Relaxation rate of a birth–death process with self-repressed production

A count n = 0, 1, 2, … rises by one at rate b(n) = 3n + 20/(n + 3) (division + self-repressed production) and falls by one at rate d(n) = 3n + 0.2n(n − 1) (decay + pairwise competition). Bound the generator's gap Δ, with no cut-off on n.

Bounds are rounded outwards (lower ones down, upper ones up), and the constant B in Hardy's inequality is rounded up. Percentages come from the printed bounds.

For any observable f, the differences f(n+1) − f(n) decay under a tridiagonal matrix whose row n is −d(n), a(n) = b(n) + d(n+1), −b(n+1). Constants drop out, so its lowest level is Δ. A positive trial vector with successive ratios v(n) gives Chen's Barta-type bound Δ ≥ inf κ(n), κ = a(n) − d(n)/v(n−1) − b(n+1)v(n).
With v = 1, κ = (2n³ + 14n² + 24n + 100)/[5(n + 3)(n + 4)], and runs 5/3, 1.4, 22/15, 1.68, 137/70, 41/18, …. Its least value is at n = 1, so Δ ≥ 7/5.

From π(n+1)/π(n) = b(n)/d(n+1), the equilibrium π runs 0.0603, 0.1339, 0.1674, 0.1642, 0.1406, 0.1099, 0.0802, 0.0551, 0.0360, 0.0225, 0.0134, 0.0077, 0.0042, 0.0023, …, with median 3. Hardy's inequality gives Δ ≥ 1/(4B), where B is the largest product of a tail's probability and the resistance Σ1/(πb) between it and the median. From the unrounded π, the largest on each side are 0.194 × 1.53 for n ≤ 1 and 0.224 × 1.49 for n ≥ 6. So Δ ≥ 1/(4 × 0.334) ≥ 0.748.

To force κ ≥ x, take p(n) = b(n+1)v(n) from the pivots p(n) = a(n) − x − b(n)d(n)/p(n−1). Long values of b, d and a are shown to five digits, but used unrounded:
n | b | d | a | p at x = 2.12, rounded down | at 2.13, up
0 | 20/3 | 0 | 29/3 | 7.546 | 7.537
1 | 8 | 3 | 14.4 | 9.099 | 9.086
2 | 10 | 6.4 | 20.2 | 11.04 | 11.03
3 | 37/3 | 10.2 | 401/15 | 13.21 | 13.2
4 | 104/7 | 14.4 | 237/7 | 15.54 | 15.52
5 | 17.5 | 19 | 41.5 | 17.98 | 17.95
6 | 182/9 | 24 | 2233/45 | 20.5 | 20.46
7 | 23 | 29.4 | 58.2 | 23.09 | 23.03
8 | 284/11 | 35.2 | 3697/55 | 25.73 | 25.63
9 | 86/3 | 41.4 | 230/3 | 28.42 | 28.24
10 | 410/13 | 48 | 1125/13 | 31.15 | 30.81
11 | 241/7 | 55 | 3389/35 | 33.91 | 33.24
12 | 112/3 | 62.4 | 1613/15 | 36.71 | 35.32
13 | 40.25 | 70.2 | 118.65 | 39.56 | 36.53
14 | 734/17 | 78.4 | 2213/17 | 42.48 | 35.39
15 | 415/9 | 87 | 1279/9 | 45.55 | 26.63
16 | 932/19 | 96 | 14673/95 | 48.95 | −24.5
17 | 52 | 105.4 | 167.2 | 53.11 | –
18 | 1154/21 | 115.2 | 180.35 | 59.03 | –
19 | 637/11 | 125.4 | 2133/11 | – | –
As p(18) ≥ b(19), continue with v = 1. Then κ(19 + j) − 2.12 ≥ (10j³ + 587j² + 11225j + 69822)/[25(j + 22)(j + 23)] ≥ 0, so Δ ≥ 2.12. The pivot −24.5 shows that a finite block has a level at or below 2.13, so Δ ≤ 2.13.

The same two tests, with x optimized:
pivots kept | tail v | Δ ≥ | Δ ≤ | width over the best upper bound | seconds
3 | 1 | 1.46 | 5.02 | 168% | 0.09
7 | 1 | 1.88 | 2.73 | 40% | 0.08
10 | 1 | 2.069 | 2.29 | 10% | 0.1
13 | 1 | 2.1167 | 2.157 | 1.9% | 0.09
16 | 1 | 2.12388 | 2.1291 | 0.25% | 0.1
20 | 1 | 2.12467 | 2.12489 | 0.010% | 0.08
23 | 1 | 2.12470 | 2.12472 | <0.001% | 0.09

So 2.12470 ≤ Δ ≤ 2.12472, a width of under 0.001% of the upper bound. Hardy reaches 35% of that bound, and v = 1 reaches 66%. The test function n has ⟨b⟩/Var n ≈ 14.7/6.60, about 1.05 times that bound (uncertified).